Weighted clusters for the SU(4) Heisenberg model on the star lattice with the short diagonals of its dodecagons, J = (1, 1, 1)

SU(4) spins, each with four colours, sit on the infinite star lattice with the short diagonals of its dodecagons. Its 2D cell has six sites (A1 to A6), and A6(0,−1) is A6 shifted by (0,−1) cells. Each cell's 21 bonds form three symmetry classes:
class 1, J₁ = 1: A1–A2, A1–A4, A2–A4, A3–A5, A3–A6, A5–A6 (making triangles)
class 2, J₂ = 1: A1–A6(0,−1), A2–A5(−1,0), A3–A4 (making dimers)
class 3, J₃ = 1: A1–A3, A1–A3(0,−1), A1–A5(−1,0), A1–A5(0,−1), A2–A3, A2–A3(−1,0), A2–A6(−1,0), A2–A6(0,−1), A4–A5, A4–A5(−1,0), A4–A6, A4–A6(0,−1) (short diagonals, making a connected net)
H = Σ J Pᵢⱼ counts each bond once. Pᵢⱼ swaps two sites' colours. Bound the ground-state energy per site, e.

Bounds are rounded outwards (lower ones down, upper ones up), and a tiny safety margin can shift even round values. Unless stated otherwise, gaps and percentages come from the printed numbers.

Let p₁, p₂, p₃ be the means of ⟨P⟩ over each class. Then e = p₁ + 0.5 p₂ + 2p₃. The contents of Young diagrams with at most four rows show 2p₁ + p₂ + 4p₃ ≥ −3 on a seven-arm star (A1, A2, A3, A4, A3(0,−1), A5(−1,0), A5(0,−1), A6(0,−1)). Multiplying by 0.5 gives e ≥ −1.5000.

Any state bounds e from above. These repeat a unit along the given cell vectors, perhaps with commuting or disjoint gates on top, so that interval arithmetic can evaluate them on the infinite lattice.
optimized unit | repeated by | e ≤
24 unentangled spins | (2,−2) (1,1) | 10⁻⁶
three 8-site clusters | (2,−2) (1,1) | −0.9363
three 8-site clusters joined by eleven 2-site gates | (2,0) (0,2) | −0.9363

For Anderson's cluster bound, spread one cell's total couplings, 6 for p₁, 3 for p₂ and 12 for p₃, over the matching terms in a cluster, to make an operator W. Averaged over its symmetry copies, ⟨W⟩ = 6e in the ground state, so e ≥ λ/6 for its lowest eigenvalue λ. The weights can be tuned, and other terms added with weights that cancel over equivalent places, since neither changes that average. These are five of 38 clusters tried with tuned weights, each the best trade-off of bound and simplicity in its size range, except IV, picked as a weaker contrast:
I, A1 with four of its seven neighbours: A1, A2, A4, A3, A5(−1,0)
II, a triangle with four of its nine neighbours: A1, A3, A4, A2, A6(0,−1), A5(−1,0), A5
III, A1 with its seven neighbours: A1, A6(0,−1), A2, A4, A3, A5(−1,0), A3(0,−1), A5(0,−1)
IV, A1 with five of its seven neighbours and two further sites: A1, A6(0,−1), A2, A4, A3, A5(−1,0), A4(0,−1), A2(1,−1)
V, A1 with five of its seven neighbours and four further sites: A1, A6(0,−1), A2, A4, A3, A5(−1,0), A5, A3(−1,0), A6, A6(−1,0)

The table has certified lower bounds on e, with the number of free weights in brackets. The gap is from a row's best bound to the best trial state's energy, relative to 1.8113, that state's depth below the infinite-temperature energy 0.875.
cluster | sites | bonds by class | equal weights | tuned weights | added pair terms | added three-site terms | gap | seconds
I | 5 | 3+2+4 | −2.3536 | −2.2501 (2) | none free | −2.2501 (3) | 73% | 0.1
II | 7 | 4+3+7 | −1.6945 | −1.6507 (11) | −1.6501 (13) | −1.6133 (30) | 37% | 0.5
III | 8 | 6+3+8 | −1.9770 | −1.4920 (7) | −1.4853 (8) | −1.4515 (20) | 28% | 1
IV | 8 | 3+3+8 | −2.0695 | −1.8852 (5) | −1.7795 (8) | −1.7241 (20) | 43% | 1
V | 10 | 9+3+10 | −1.8579 | −1.4383 (9) | −1.4279 (14) | not run | 27% | 4
On V, tuned weights close 46% of the gap from −1.8579 and added pair terms 1.1%. The 7 sites of II beat the 8 of IV by 0.1108.

Number the sites of V from 1 to 10. Each row's terms share its weight evenly.
for | terms | equal weight | mean in a ground state of that W | tuned weight
p₁ | 1–3, 1–4 | 4/3 | 0.035 | 1.94
p₁ | 3–4 | 2/3 | 0.303 | 2.03
p₁ | 5–7, 6–8 | 4/3 | −0.825 | 1.12
p₁ | 5–9, 6–10 | 4/3 | −0.825 | 1.12
p₁ | 7–9, 8–10 | 4/3 | −1.000 | −0.21
p₂ | 1–2 | 1 | −0.737 | 0.94
p₂ | 3–6, 4–5 | 2 | −0.783 | 2.06
p₃ | 1–5, 1–6 | 2.4 | −0.282 | 2.81
p₃ | 2–3, 2–4 | 2.4 | −0.216 | 2.36
p₃ | 3–5, 4–6 | 2.4 | −0.101 | 3.43
p₃ | 3–8, 4–7 | 2.4 | −0.859 | 1.7
p₃ | 3–10, 4–9 | 2.4 | −0.859 | 1.7
Equal weights let p₃ be −0.859 on 3–10 but −0.101 on the equivalent 3–5. Tuning gives these two terms the weights 0.85 and 1.7, and both means become −0.335 in a mixture of the tuned W's lowest states. For the Young diagrams [3,3,2,2], [4,2,2,2], [3,3,3,1], [4,3,2,1], [5,3,1,1], W's lowest levels are −8.6316, −8.6272, −8.5569, −8.4544, −8.3473, and no other sector goes below the least of them. With these rounded weights, interval Cholesky factorization proves W ≥ −8.6316, so e ≥ −1.4386. The table's −1.4383 comes from a separate certificate, with the weights tuned to seven decimals.

That optimum still tells apart operators that the lattice makes equivalent. Added terms equalize the sets (a), (b) and (c) in turn, each the best of up to four tried, using three of the five further free weights.
set | added terms | mean just before its turn | weight
(a) | P on 1–9, 1–10 | 0.353 | −0.21
(a) | P on 3–7, 4–8 | 0.534 | 0.21
(b) | P on 1–7, 1–8 | 0.123 | −0.2
(b) | P on 3–9, 4–10 | 0.317 | 0.2
(c) | P on 2–9, 2–10 | −0.135 | −0.17
(c) | P on 5–8, 6–7 | −0.003 | 0.17
The twelve earlier weights are now 2.03, 1.78, 1.32, 1.12, −0.25, 0.71, 2.29, 2.67, 2.58, 3.58, 1.53, 1.64. With this rounding, W ≥ −8.5785, so e ≥ −1.4298, a gain of 0.0088. With unrounded weights, the three steps bring 50%, 30% and 20% of the gain. The table's −1.4279 comes from a separate certificate, with all 14 free weights tuned to seven decimals.

The best lower bound is the table's entry for V with added pair terms, whose certificate isn't printed. So −1.4279 ≤ e ≤ −0.9363, which is 0.9363 to 1.4279 below the unentangled state's 0.
uncertified mean | optimum of cluster V | best trial state | difference × coefficient in e
p₁ | −0.5872 | −0.5257 | 0.0615
p₂ | −0.3920 | −0.4457 | −0.0269
p₃ | −0.3223 | −0.0939 | 0.4568
The last column adds up to 0.4914, which differs from cluster V's gap of 0.4916 owing to rounding.

Retuning cluster III, without added terms, at other values of J₃ gives these bounds, beside its uncertified means:
J₃ | e ≥ | p₁ | p₂ | p₃
0.25 | −1.1668 | −0.81 | −0.61 | −0.10
0.5 | −1.2292 | −0.77 | −0.59 | −0.16
0.75 | −1.3319 | −0.70 | −0.49 | −0.26
1.25 | −1.7108 | −0.43 | −0.14 | −0.48
1.5 | −1.9738 | −0.26 | −0.001 | −0.57
2 | −2.5949 | −0.07 | 0.15 | −0.65
Used as a trial state at another J₃, the original ground state has energy e + (2p₃)(J₃ − 1), which can't be below that row's bound. Since e ≤ −0.9363, J₃ = 2 gives p₃ ≥ (−2.5949 + 0.9363)/2 ≥ −0.830 and J₃ = 0.25 gives p₃ ≤ (−1.1668 + 0.9363)/(−1.5) ≤ 0.154.